Free energy of a lattice gas with plaquette interactions

Each site of the infinite square lattice is empty (0) or occupied (1). Every 2×2 block has Boltzmann weight 1 with no particle, just an adjacent pair, three particles or four particles; 2 with one particle; and is otherwise forbidden. Bound κ = lim Z^(1/N), where Z sums these weights on a rectangle of N sites with free boundaries. The free energy per site is −kT ln κ.

Bounds are rounded outwards (lower ones down, upper ones up), and the gaps between them come from the printed numbers.

Let λₙ and μₙ be the growth factors of Z per row on an open strip and on a cylinder, with rows of n sites. Building Z column by column instead uses a matrix S that is symmetric, because the weights are mirror symmetric. Rayleigh's principle for S, with half of a strip as trial vector, gives κ^(n−m) ≥ λₙ/λₘ for odd m < n, and tr Sⁿ gives κⁿ ≤ μₙ for even n (Calkin–Wilf).

Each growth factor is the top eigenvalue of a transfer matrix T. Rows equivalent under spatial symmetry form one class. Entry (i, j) sums the weights of all rows of class j that can follow one of class i. Rows that are forbidden, or that nothing can follow, are left out.

Strip of 1, on 0, 1: T = [1 1; 1 1], so λ₁ = 2.
Strip of 2, on 00, 01, 11: T = [1 4 1; 2 1 1; 1 2 1] has the characteristic factor x³ − 3x² − 8x + 2, so λ₂ ≈ 4.6334.
Cylinder of 2, joined both ways round, on 00, 01, 11: T = [1 8 1; 4 1 1; 1 2 1] has the characteristic factor x³ − 3x² − 32x + 18, so μ₂ ≈ 7.1326.
Strip of 3, on 000, 001, 010, 011, 101, 111: T = [1 4 4 4 4 1; 2 5 0 2 2 1; 4 0 1 2 0 1; 2 2 1 2 0 1; 4 4 0 0 1 1; 1 2 1 2 1 1] maps (46, 35, 24, 22, 33, 21) to (523, 398, 273, 251, 378, 238), so 238/21 ≤ λ₃ ≤ 378/33. Numerically, λ₃ ≈ 11.386.
Cylinder of 3, on 000, 001, 011, 111: T = [1 12 12 1; 4 1 4 1; 4 4 1 1; 1 3 3 1] has the characteristic factor x³ − 7x² − 92x + 54, so μ₃ ≈ 13.513.
Strip of 4, on 0000, 0001, 0010, 0011, 0101, 0110, 0111, 1001, 1011, 1111: T = [1 4 8 4 16 4 4 4 8 1; 2 5 8 6 4 0 2 2 6 1; 4 8 1 1 2 2 3 0 2 1; 2 6 1 1 2 2 3 4 2 1; 8 4 2 2 1 0 1 0 1 1; 4 0 4 4 0 1 2 0 0 1; 2 2 3 3 1 1 2 0 1 1; 4 4 0 8 0 0 0 1 4 1; 4 6 2 2 1 0 1 2 1 1; 1 2 2 2 2 1 2 1 2 1] maps (47, 34, 25, 23, 25, 16, 15, 23, 22, 14) to (1281, 924, 693, 623, 684, 440, 413, 633, 610, 388), so 623/23 ≤ λ₄ ≤ 610/22. Numerically, λ₄ ≈ 27.374.
Cylinder of 4, on 0000, 0001, 0011, 0101, 0111, 1111: T = [1 16 16 32 16 1; 4 17 4 4 8 1; 4 4 9 0 4 1; 16 8 0 1 2 1; 4 8 4 1 2 1; 1 4 4 2 4 1] maps (56, 28, 15, 33, 16, 10) to (2066, 1030, 545, 1195, 583, 368), so 1195/33 ≤ μ₄ ≤ 2066/56. Numerically, μ₄ ≈ 36.627.
Cylinder of 6, on 000000, 000001, 000011, 000101, 000111, 001001, 001011, 001111, 010101, 010111, 011011, 011111, 111111: T = [1 24 24 96 24 48 192 24 128 96 48 24 1; 4 49 36 72 24 4 40 12 16 36 16 16 1; 4 36 25 16 12 16 56 16 0 16 4 12 1; 16 72 16 33 17 0 4 4 4 8 4 9 1; 4 24 12 17 17 16 20 12 4 8 4 9 1; 16 8 32 0 32 1 8 2 0 8 8 8 1; 16 20 28 2 10 2 13 7 0 2 2 5 1; 4 12 16 4 12 1 14 10 0 4 4 6 1; 64 48 0 12 12 0 0 0 1 3 0 3 1; 16 36 16 8 8 4 4 4 1 3 0 3 1; 16 32 8 8 8 8 8 8 0 0 1 2 1; 4 16 12 9 9 4 10 6 1 3 1 4 1; 1 6 6 6 6 3 12 6 2 6 3 6 1] maps (48, 24, 14, 18, 10, 10, 10, 6, 22, 11, 10, 6, 4) to (9972, 4928, 2922, 3822, 2118, 2050, 2044, 1230, 4637, 2261, 2106, 1265, 810), so 810/4 ≤ μ₆ ≤ 3822/18. Numerically, μ₆ ≈ 207.89.

Each eigenvalue lies between a Rayleigh quotient and the largest ratio (Tv)ᵢ/vᵢ of a positive vector (Collatz–Wielandt), and what follows uses those enclosures unrounded, or the exact values. The table skips some odd n, takes the best m, and gives the least gap so far in ln κ over the estimated entropy, Δ ≈ 0.46 per site.
n | m | κ ≥ | κ ≤ | gap/Δ | time
2 | 1 | 2.3167 | 2.6707 | 31% | <0.01 s
3 | 1 | 2.3859 | – | 25% | <0.01 s
4 | 3 | 2.4042 | 2.4601 | 5.0% | <0.01 s
5 | 3 | 2.4228 | – | 3.3% | <0.01 s
6 | 3 | 2.4218 | 2.4340 | 1.0% | <0.01 s
8 | 5 | 2.4259 | 2.4294 | 0.31% | <0.01 s
10 | 7 | 2.42731 | 2.42843 | 0.10% | 0.02 s
12 | 9 | 2.42781 | 2.42821 | 0.036% | 0.04 s
14 | 11 | 2.42800 | 2.42815 | 0.013% | 0.1 s
15 | 13 | 2.428086 | – | 0.0057% | 0.1 s
16 | 13 | 2.428076 | 2.428126 | 0.0036% | 0.7 s

Parity matters here: λ₃/λ₂ = 2.457 exceeds κ and μ₃^(1/3) = 2.382 is below κ. The trial vector may also weight the states 0, 1 along each side of the strip: (3, 2) lifts √(λ₃/λ₁) from 2.3859 to 2.4202, and (3, 2) lifts √(λ₅/λ₃) from 2.42288 to 2.42774.

Altogether 2.428086 ≤ κ ≤ 2.428126, so 0.887103 ≤ ln κ ≤ 0.887120. With all weights raised to the powers 1 ∓ 0.01, μ₁₆ gives κ ≤ 2.417843 and κ ≤ 2.438516. As ln κ is convex in that power, chords to κ ≥ 2.428086 bound its slope, the mean log weight per site: 0.4227 ≤ ⟨ln w⟩ ≤ 0.4287. So the entropy has 0.4584 ≤ ln κ − ⟨ln w⟩ ≤ 0.4645.